A nuclear rotor with a frozen quasiparticle at spin 13/2: bounds from sums of squares

A rigid core with rotational constants a_k = 1, 6, 3 carries a fixed angular momentum j = (0, 0, 11/2). Its energy is Σ a_k (S_k − j_k)², less the constant 90.75. On the 14 states of S = 13/2, with [S_x, S_y] = iS_z,
H = S_x² + 6 S_y² + 3 S_z² − 33 S_z.
Bound the lowest eigenvalue E.

Bounds are rounded outwards (lower ones down, upper ones up). Gaps come from the printed numbers, unless stated otherwise.

A coherent state along the unit vector n has ⟨S_x²⟩ = 39 n_x² + 3.25, so ⟨H⟩ = 39 n_x² + 234 n_y² + 117 n_z² − 214.5 n_z + 32.5. At n = (0, 0, 1), E ≤ −65.00. At the unrounded minimum the curvatures of ⟨H⟩/S are 9.000 and 69.00, so harmonic fluctuations would lower its −65.000 by (√69.00 − √9.000)²/4, to −72.040 (uncertified). With m the projection on the unrounded best n, the states m = 11/2 and 9/2 lie 39.0 and 77.0 above m = 13/2, and |⟨13/2|H|9/2⟩| ≈ 22.1. Mixing m ≥ 9/2 gives E ≤ −70.881, m ≥ 5/2 gives E ≤ −71.890 and m ≥ −3/2 gives E ≤ −72.022.

Berezin–Lieb. H is an integral over coherent-state projectors, which resolve the identity, of a function found by S_x → 7.5 n_x and S_x² → 7.5·8 n_x² − 3.75. So E is at least that function's minimum on the sphere. The function is 60 n_x² + 360 n_y² + 180 n_z² − 247.5 n_z − 37.5. Adding −54 (n² − 1) and completing squares, E ≥ −37.5 + 54 − 123.75²/126 ≥ −105.05.

Real squares. Adding −0.6 times the Casimir S_x² + S_y² + S_z² = 48.75 gives H − 29.25 = 0.4 S_x² + 5.4 S_y² + 2.4 S_z² − 33 S_z. Completing each square, E ≥ 29.25 − 16.5²/2.4 ≥ −84.19. Equality would need the sharp values S_x = 0, S_y = 0 and S_z = 6.875, against ΔS_x ΔS_y ≥ |⟨S_z⟩|/2 = 3.4375.

Complex squares are positive too, and bring in the commutators:
A = 0.53 S_x + 1.7 iS_y, A†A = 0.2809 S_x² + 2.89 S_y² − 0.901 S_z,
B = 2.53 S_z − 15.65, B†B = 6.4009 S_z² − 79.189 S_z + 244.9225.
With −0.47 times the Casimir,
H − 22.9125 = 0.53 S_x² + 5.53 S_y² + 2.53 S_z² − 33 S_z = A†A/0.53 + B†B/2.53 + r S_y² − 15.65²/2.53,
where r = 5.53 − 1.7²/0.53 ≈ 0.077 > 0. So E ≥ 22.9125 − 15.65²/2.53 ≥ −73.90.

Diagonalization gives E ≤ −72.02306, which is about 7.02 below the best coherent state's −65.000. Gaps are shares of that 7.02. The ground state's unrounded moments give ⟨A†A/0.53⟩ ≈ 0.51, ⟨B†B/2.53⟩ ≈ 1.3 and ⟨r S_y²⟩ ≈ 0.10. The best sums of squares of polynomials of degree d in the spin give these bounds, beside the (uncertified) moments of their dual solutions. Each row has its own certificate, which isn't printed, so d = 1 can beat the rounded squares above.
d | operators | E ≥ | gap | ⟨S_x²⟩ | ⟨S_y²⟩ | ⟨S_z²⟩ | ⟨S_z⟩ | time
1 | 4 | −73.81873 | 26% | 9.87 | 0.96 | 37.92 | 6.16 | 20 ms
2 | 9 | −72.02355 | 0.0070% | 7.56 | 1.31 | 39.88 | 6.28 | 60 ms
exact | – | −72.02307 | – | 7.56 | 1.32 | 39.88 | 6.28 | –

For other spins, with the linear terms multiplied by S/6.5, the energy, that scale and each method's gap are below. The row S = 13/2 uses the figures above, and the others unrounded ones.
S | E ≤ | scale | Berezin–Lieb | real squares | d = 1 | d = 2
3 | −10.96 | 2.77 | 607% | 209% | 53% | ≤0.01%
13/2 | −72.02 | 7.02 | 470% | 173% | 26% | 0.0070%
13 | −320.77 | 15.3 | 421% | 155% | 14% | ≤0.01%
26 | −1345.09 | 32.1 | 394% | 144% | 7.1% | ≤0.01%